Pairing of 68 active electrons in shells of a spherical metal cluster: quasi-spin bounds

Above five frozen levels, the model keeps six levels (2p, 1g, 2d, 1h, 3s, 2f) at ε = 0, 0.7, 2.3, 2.8, 2.9, 4.9 (in model units), with room for Ω = 3, 9, 5, 11, 1, 7 time-reversed pairs. All 68 electrons are paired (seniority 0). With p_j pairs in level j, and S₊ = Σ S_j₊ creating a pair in any state,
H = 1.4 p₂ + 4.6 p₃ + 5.6 p₄ + 5.8 p₅ + 9.8 p₆ − G S₊S₋, G = 0.4.
Bound the lowest energy E in this sector.

Bounds are rounded outwards (lower ones down, upper ones up), and the terms that go into them to the safe side. Gaps come from the printed numbers, unless stated otherwise.

The levels are quasi-spins 3/2, 9/2, 5/2, 11/2, 1/2, 7/2, with S_j₊S_j₋ = p_j(Ω_j − p_j + 1). The Fermi sea p = (3, 9, 5, 11, 1, 5) gives E ≤ 152 − 0.4·(3·1 + 9·1 + 5·1 + 11·1 + 1·1 + 5·3) = 134.4. The total quasi-spin is ≤ 18, so its Casimir gives S₊S₋ ≤ 34·3 = 102 and E ≥ 152 − 0.4·102 = 111.2. The state φ that attains 102 fills each level to 17/18, and has energy (17/18)·171.6 − 40.8 ≤ 121.27.

Schur complement. The state φ draws 34 of 36 places without replacement, so its energy variance is (34·2/35)·[1174.32/36 − (171.6/36)²] ≤ 19.233. Orthogonal to φ the quasi-spin is ≤ 17, so S₊S₋ ≤ 33·2 and H ≥ 152 − 0.4·66 = 125.6. With φ's energy rounded down, the lower root of (121.266 − E)(125.6 − E) = 19.233 gives E ≥ 118.54.

Cauchy–Schwarz. Here the hole ordering S₊S₋ = S₋S₊ + 32 does better. With weights w = 0.0603, 0.1948, 0.1308, 0.3081, 0.0284, 0.2776 of sum 1, S₋S₊ ≤ Σ S_j₋S_j₊/w_j, so H ≥ Σ f_j(p_j) − 12.8 with convex f_j:
f₁ = −(0.4/0.0603)(p + 1)(3 − p), increments −6.63, 6.63, 19.90
f₂ = 1.4 p − (0.4/0.1948)(p + 1)(9 − p), increments −12.97, −8.87, −4.76, −0.65, …, 19.88
f₃ = 4.6 p − (0.4/0.1308)(p + 1)(5 − p), increments −4.57, 1.54, 7.66, 13.77, 19.89
f₄ = 5.6 p − (0.4/0.3081)(p + 1)(11 − p), increments −6.08, −3.49, −0.89, 1.71, …, 19.88
f₅ = 5.8 p − (0.4/0.0284)(p + 1)(1 − p), increments 19.88
f₆ = 9.8 p − (0.4/0.2776)(p + 1)(7 − p), increments 2.60, 5.48, 8.36, 11.24, 14.12, 17.00, 19.89
The 34 smallest increments end at 19.89 (next: 19.89) and give p = (2, 9, 4, 11, 1, 7), so E ≥ −19.901 + 12.6 + 3.109 + 61.6 + 5.8 + 68.6 − 12.8 ≥ 119.00.

Two-level pieces. Write H as a sum of five pieces, each with one step of the spectrum and a share of G, so that E is at least the sum of their minima. With q pairs above level k, a piece is tridiagonal in q, for two quasi-spins that Perron–Frobenius makes maximal.
k | piece | quasi-spins | q | lowest ≥
1 | 1.4 q − 0.004 S₊S₋ | 3/2, 33/2 | 31 to 33 | 43.013
2 | 3.2 q − 0.12 S₊S₋ | 6, 12 | 22 to 24 | 59.517
3 | 1 q − 0.048 S₊S₋ | 17/2, 19/2 | 17 to 19 | 12.793
4 | 0.2 q − 0.012 S₊S₋ | 14, 4 | 6 to 8 | 0.248
5 | 4 q − 0.216 S₊S₋ | 29/2, 7/2 | 5 to 7 | 3.582
Piece 1 has diagonal (43.016, 44.528, 46.056) and off-diagonal −0.004·(√192, √132). Shifted by −43.013, its pivots are 0.00300, 0.491, 3.0 > 0.
Piece 2 has diagonal (61.04, 65.44, 70.32) and off-diagonal −0.12·(√552, √528). Shifted by −59.517, its pivots are 1.52, 0.704, 0.00035 > 0.
Piece 3 has diagonal (13.736, 14.736, 15.928) and off-diagonal −0.048·(√612, √608). Shifted by −12.793, its pivots are 0.943, 0.448, 0.0062 > 0.
Summing all five, E ≥ 119.15.

Barta. No off-diagonal element of H is positive, so E is at least the least local energy Hψ/ψ of any ψ > 0. With the amplitude Π x_j^p_j on each placement of the 34 pairs, Hψ/ψ = Σ 2ε_j p_j − G[34 + (Σ p_j/x_j)(Σ (Ω_j − p_j) x_j)]. For x = 1, 0.9296, 0.7687, 0.7184, 0.7083, 0.5072, the five lowest of the 20 fillings p and the highest are
(3, 9, 5, 11, 1, 5): 152 − 0.4·(34 + 45.76776·1.0144) ≥ 119.8292
(3, 9, 3, 11, 1, 7): 162.4 − 0.4·(34 + 47.10918·1.5374) ≥ 119.8297
(3, 9, 5, 9, 1, 7): 160.4 − 0.4·(34 + 46.92701·1.4368) ≥ 119.8301
(3, 7, 5, 11, 1, 7): 168.8 − 0.4·(34 + 47.55951·1.8592) ≥ 119.8309
(3, 9, 5, 10, 0, 7): 160.2 − 0.4·(34 + 46.90716·1.4267) ≥ 119.8310
(2, 9, 5, 11, 1, 6): 161.8 − 0.4·(34 + 46.73936·1.5072) ≥ 120.0217
So E ≥ 119.8292.

The projected BCS state (S₁₊ + 0.93 S₂₊ + 0.77 S₃₊ + 0.72 S₄₊ + 0.71 S₅₊ + 0.51 S₆₊)³⁴|0⟩/34! has a squared norm of about 1.46×10⁻⁶, the t³⁴ coefficient of (1 + t)³ (1 + 0.8649 t)⁹ (1 + 0.5929 t)⁵ (1 + 0.5184 t)¹¹ (1 + 0.5041 t) (1 + 0.2601 t)⁷. It has ⟨p⟩ ≈ 2.91, 8.71, 4.76, 10.4, 0.944, 6.27 and, from unrounded values, Σ 2ε_j⟨p_j⟩ ≤ 159.26092 and ⟨S₊S₋⟩ ≥ 98.46091, so E ≤ 159.26092 − 0.4·98.46091 ≤ 119.8766. Barta's least and greatest local energies Hψ/ψ for a converged ψ > 0 (20 components, 10 ms) give 119.8763 ≤ E ≤ 119.8764, with ⟨p⟩ ≈ 2.92, 8.71, 4.76, 10.4, 0.944, 6.26. That upper bound is a gain of 14.5236 on the sea, of which this projected state misses 0.0014%.

The column G = 0.4 gives the gap from each lower bound above to 119.8764, as a share of that gain. The other two use their own gains, and retuned, unrounded bounds.
method | G = 0.1 | G = 0.4 | G = 1.6 | time
Casimir | 516% | 60% | 12% | <1 ms
Schur | 369% | 9.2% | 0.077% | <1 ms
Cauchy–Schwarz | 1.4% | 6.0% | 3.9% | 90 ms
two-level pieces | 48% | 5.0% | 0.26% | 0.1 s
Barta | 8.4% | 0.32% | 0.012% | 20 ms